Ground-state phase diagram of the hard-core lattice gas on the square-hexagon-dodecagon lattice

The infinite square-hexagon-dodecagon lattice has sites (1,−4), (3,−4), (4,−3), (4,−1), (−4,1), (3,1), (4,2), (−4,3), (1,3), (−3,4), (−1,4), (2,4), repeated with periods (5,5) and (−5,10), with metric R² = x² + xy + y². Each site has an occupation n = 0 or 1, and H = Σ V nᵢnⱼ − Σ μ nᵢ, counting each pair once, with couplings labelled by symmetry class. No two particles may form a pair of class 1 or 1′.

class | R² | example | pairs per site
1 | 3 | (3,1) to (4,2) | 1/2
1′ | 3 | (4,−1) to (3,1) | 1/2
2 | 4 | (3,1) to (1,3) | 1/2
3 | 7 | (4,2) to (1,3) | 1/2
4 | 9 | (3,1) to (6,1) | 1

Bound the ground-state energy per site, E₀, for all real V₂, V₃, V₄ and μ.

With spatial averages θ = ⟨n⟩ and P = ⟨nᵢnⱼ⟩, the energy per site is E = −μθ + (1/2)V₂P₂ + (1/2)V₃P₃ + V₄P₄. An inequality that holds in every state of a small cluster can be averaged over all the cluster's symmetry images. That makes it a linear constraint on these moments in any configuration, periodic or not. Below, a, b, c, … are the values on a cluster's sites, in order, and brackets give the classes of their pairs.

On the pair a (3,1), b (6,1) [in class 4], L₁ = ⟨b(1−a)⟩ = θ − P₄ ≥ 0.
On the right triangle a (3,1), b (4,2), c (1,3) [ab excluded; ac in class 2; bc in 3], the integer N = a+b−c has ⟨N⟩ = θ and ⟨N²⟩ = 3θ − 2P₂ − 2P₃, so N(N−1) ≥ 0 gives L₂ = θ − P₂ − P₃ ≥ 0.
On (4,−1), (3,1), (4,2) [ab, bc excluded; ac in 4], (a+b+c−1)(a+b+c−2) ≥ 0 gives L₃ = 1 − 3θ + P₄ ≥ 0.
On the rectangle a (3,1), b (4,2), c (1,3), d (2,4) [ab, cd excluded; ac, bd in 2; ad, bc in 3], N = a+b+c+d has ⟨N⟩ = 4θ and ⟨N²⟩ = 4θ + 4P₂ + 4P₃, so (N−1)(N−2) ≥ 0 gives L₄ = 1 − 4θ + 2P₂ + 2P₃ ≥ 0.

These, with the obvious P₂ ≥ 0, P₃ ≥ 0 and P₄ ≥ 0, enclose a polytope with 9 vertices. As E is linear, its least value at a vertex bounds E₀ from below.

vertex | k with Lₖ = 0 | θ | P₂ | P₃ | P₄ | E
I | 1, 2, 3, 4 | 1/2 | 1/2 | 0 | 1/2 | (V₂ + 2V₄ − 2μ)/4
II | 1, 2, 3, 4 | 1/2 | 0 | 1/2 | 1/2 | (V₃ + 2V₄ − 2μ)/4
III | 3, 4 | 1/3 | 1/6 | 0 | 0 | (V₂ − 4μ)/12
IV | 2, 3 | 1/3 | 0 | 1/3 | 0 | (V₃ − 2μ)/6
V | 1, 4 | 1/4 | 0 | 0 | 1/4 | (V₄ − μ)/4
VI | 4 | 1/4 | 0 | 0 | 0 | −μ/4
VII | 1, 2 | 0 | 0 | 0 | 0 | 0
VIII | 3, 4 | 1/3 | 0 | 1/6 | 0 | (V₃ − 4μ)/12
IX | 2, 3 | 1/3 | 1/3 | 0 | 0 | (V₂ − 2μ)/6

Periodic structures realize these:
I: particles only where x ≡ 2, 4 mod 5 (12-site cell).
II: particles only where 4x − y ≡ 1, 2, 13, 14 mod 15 (12-site cell).
III: particles only at (4,2), (−1,4), (1,6), (1,8), with periods (5,5), (−5,10) (12-site cell).
IV: particles only where x + y ≡ 2, 3 mod 5 (12-site cell).
V: particles only where 4x − y ≡ 2, 14 mod 15 (12-site cell).
VI: particles only at (4,−1), (6,1), (2,4), with periods (5,5), (−5,10) (12-site cell).
VII: the empty lattice.
VIII: particles only at (4,−6), (4,−1), (−7,1), (6,1), (11,1), (−11,2), (2,4), (1,8), with periods (5,5), (15,−15) (24-site cell).
IX: particles only at (−1,−6), (7,−6), (1,−4), (3,−4), (−6,−1), (7,−1), (−4,1), (3,1), (−4,3), (1,3), (−6,7), (−1,7), with periods (15,0), (0,15) (36-site cell).

As all 9 are realized, the bound is always exact. A realized vertex is a ground state wherever no adjacent vertex (in brackets) is lower, for example:
VII: V₂ + 2V₄ ≥ 2μ (I), V₃ + 2V₄ ≥ 2μ (II), V₃ ≥ 2μ (IV), V₄ ≥ μ (V), μ ≤ 0 (VI), V₂ ≥ 2μ (IX).
VIII: V₃ + 3V₄ ≥ μ (II), V₂ ≥ V₃ (III), V₃ ≥ 0 (IV), μ ≥ V₃ (VI).
IX: V₂ + 6V₄ ≥ 2μ (I), V₂ ≤ 0 (III), V₃ ≥ V₂ (IV), 2μ ≥ V₂ (VII).

The last table starts from the box in which each moment has its own range, and admits the Lₖ by cluster size. It counts the region's vertices and those that a structure realizes. The searches whose results were kept took under 0.01 s, with candidate clusters and inequalities already listed.

inequalities | vertices | realized | relative volume
none | 16 | 1 | 419
up to 2 sites | 12 | 1 | 209
up to 3 sites | 7 | 5 | 1.54
up to 4 sites | 9 | 9 | 1.00